Is there a gap in a four-state chain with the moves 02 ↔ 11 ↔ 20 and 13 ↔ 31?

Each site of an infinite chain has the states |0⟩, |1⟩, |2⟩, |3⟩, and H = Σhᵢ, where hᵢ acts on 2 consecutive sites as P₁ + P₂ + P₃, with orthogonal projectors on
P₁: |02⟩ − 3|11⟩ − |20⟩
P₂: |13⟩ − |31⟩
P₃: the span of |12⟩, |22⟩, |33⟩
Bound Δ, the infimum of the positive spectrum over all finite defects and domain walls between zero-energy states.

All bounds are rounded outwards (lower ones down, upper ones up).

The moves conserve the counts N(1) + 2N(2) and N(3). Up to period 3, the repeating patterns on which no term acts are 0, 01, 03, 23, 001 and 003.

Upper bounds. H maps a finite defect in such patterns only to other shapes and positions of it, and any positive level among these is at least Δ (z is the Bloch phase per step, tried at ±1). A search of hundreds of defects for low levels gave these examples:
- …000 1 3232… and …000 31 2323… form a closed class, which stays in place. On it 2H = [[1,−1], [−1,3]]. Here the lowest level is (2 − √2)/2 ≤ 0.2929.
- …0101 1 1010…, …1010 2 0101…, …1010 02 1010… and …0101 20 0101… form a closed class, which travels in steps of 2. On it 11H = [[18,3−3z⁻¹,−3,3], [3−3z,2,−1,−z], [−3,−1,1,0], [3,−z⁻¹,0,12]]. At z = −1 there is 1 zero mode, and the next level is (11 − √111)/11 ≤ 0.04222.
- …3030 2 0303…, …0303 11 0303…, …0303 20 0303…, …3030 02 3030…, …3030 11 3030… and …3030 131 0303… form a closed class, which travels in steps of 2. On it 22H = [[4,−6,−2,−2,6,0], [−6,29,6,0,0,−11], [−2,6,2,0,0,0], [−2,0,0,2,−6,0], [6,0,0,−6,29,−11z⁻¹], [0,−11,0,0,−11z,22]]. At z = −1 there are 2 zero modes, and the next level is (31 − 3√97)/44 ≤ 0.03304.
- …3232 0101… reaches more than 1000 shapes. Keeping 3, 10, 40, 200, 1000 of them, always adding the narrowest neighbour (widths up to 2, 4, 6, 22, 102), and minimizing ⟨H²⟩/⟨H⟩, which ignores zero modes, gives Δ ≤ 0.227, 0.133, 0.00548, 0.00516, 0.00516.

On 3 sites, h₁+h₂ splits the strings on which it acts into connected classes. Those with the lowest nonzero levels are:
002 011 020 110 200: [[1,−3,−1,0,0], [−3,9,3,0,0], [−1,3,2,−3,−1], [0,0,−3,9,3], [0,0,−1,3,1]]/11, eigenvalues 0 (×3), 10/11, 12/11
012 (and 10 more with this spectrum): 1
021 102 111 120 201: [[1,0,−3,0,−1], [0,1,−3,−1,0], [−3,−3,18,3,3], [0,−1,3,12,0], [−1,0,3,0,1]]/11, characteristic polynomial x²(x − 1)(121x² − 242x + 29), eigenvalues 0 (×2), (11 − 2√23)/11, 1, (11 + 2√23)/11
022 112 202 211 220: [[12,−3,−1,0,0], [−3,20,3,0,0], [−1,3,2,−3,−1], [0,0,−3,9,3], [0,0,−1,3,12]]/11, characteristic polynomial (x − 1)(121x⁴ − 484x³ + 604x² − 240x + 9), eigenvalues 0.0417, 0.700, 1, 1.30, …
023 113 131 203 302 311 320: [[2,−6,0,−2,0,0,0], [−6,29,−11,6,0,0,0], [0,−11,22,0,0,−11,0], [−2,6,0,2,0,0,0], [0,0,0,0,2,−6,−2], [0,0,−11,0,−6,29,6], [0,0,0,0,−2,6,2]]/22, characteristic polynomial x³(22x² − 33x + 2)(22x² − 55x + 24), eigenvalues 0 (×3), (33 − √913)/44, (55 − √913)/44, (33 + √913)/44, (55 + √913)/44
132 312: [[1,−1], [−1,3]]/2, characteristic polynomial 2x² − 4x + 1, eigenvalues (2 − √2)/2, (2 + √2)/2
133 313 331: [[3,−1,0], [−1,2,−1], [0,−1,3]]/2, eigenvalues 1/2, 3/2, 2

Lower bounds. Let εₘ be the least nonzero level of m consecutive terms with open ends. Terms more than 1 apart commute, so their products are ≥ 0, and ‖h‖ ≤ 1. Squaring the block and adding its translates, as Knabe did, then gives Δ ≥ (mεₘ − 1)/(m − 1), which no length below makes positive. A semidefinite program also looks for a γ for which H² − γH splits into positive m-term pieces and positive distant products, so Δ ≥ γ.
m | largest matrix | εₘ ≥ | in the class of | unknowns in the program | γ | seconds
2 | 7 | 0.0417 | 022 | 5 | fails (≈ −0.87) | 0.03
3 | 16 | 0.0162 | 0223 | 60 | fails (≈ −0.17) | 0.1
4 | 49 | 0.00457 | 00221 | 588 | fails (≈ −0.048) | 0.6
5 | 118 | 0.00286 | 002213 | 5579 | fails (≈ −0.014) | 50

So Δ ≤ 0.00516, and none of these lower bounds is positive.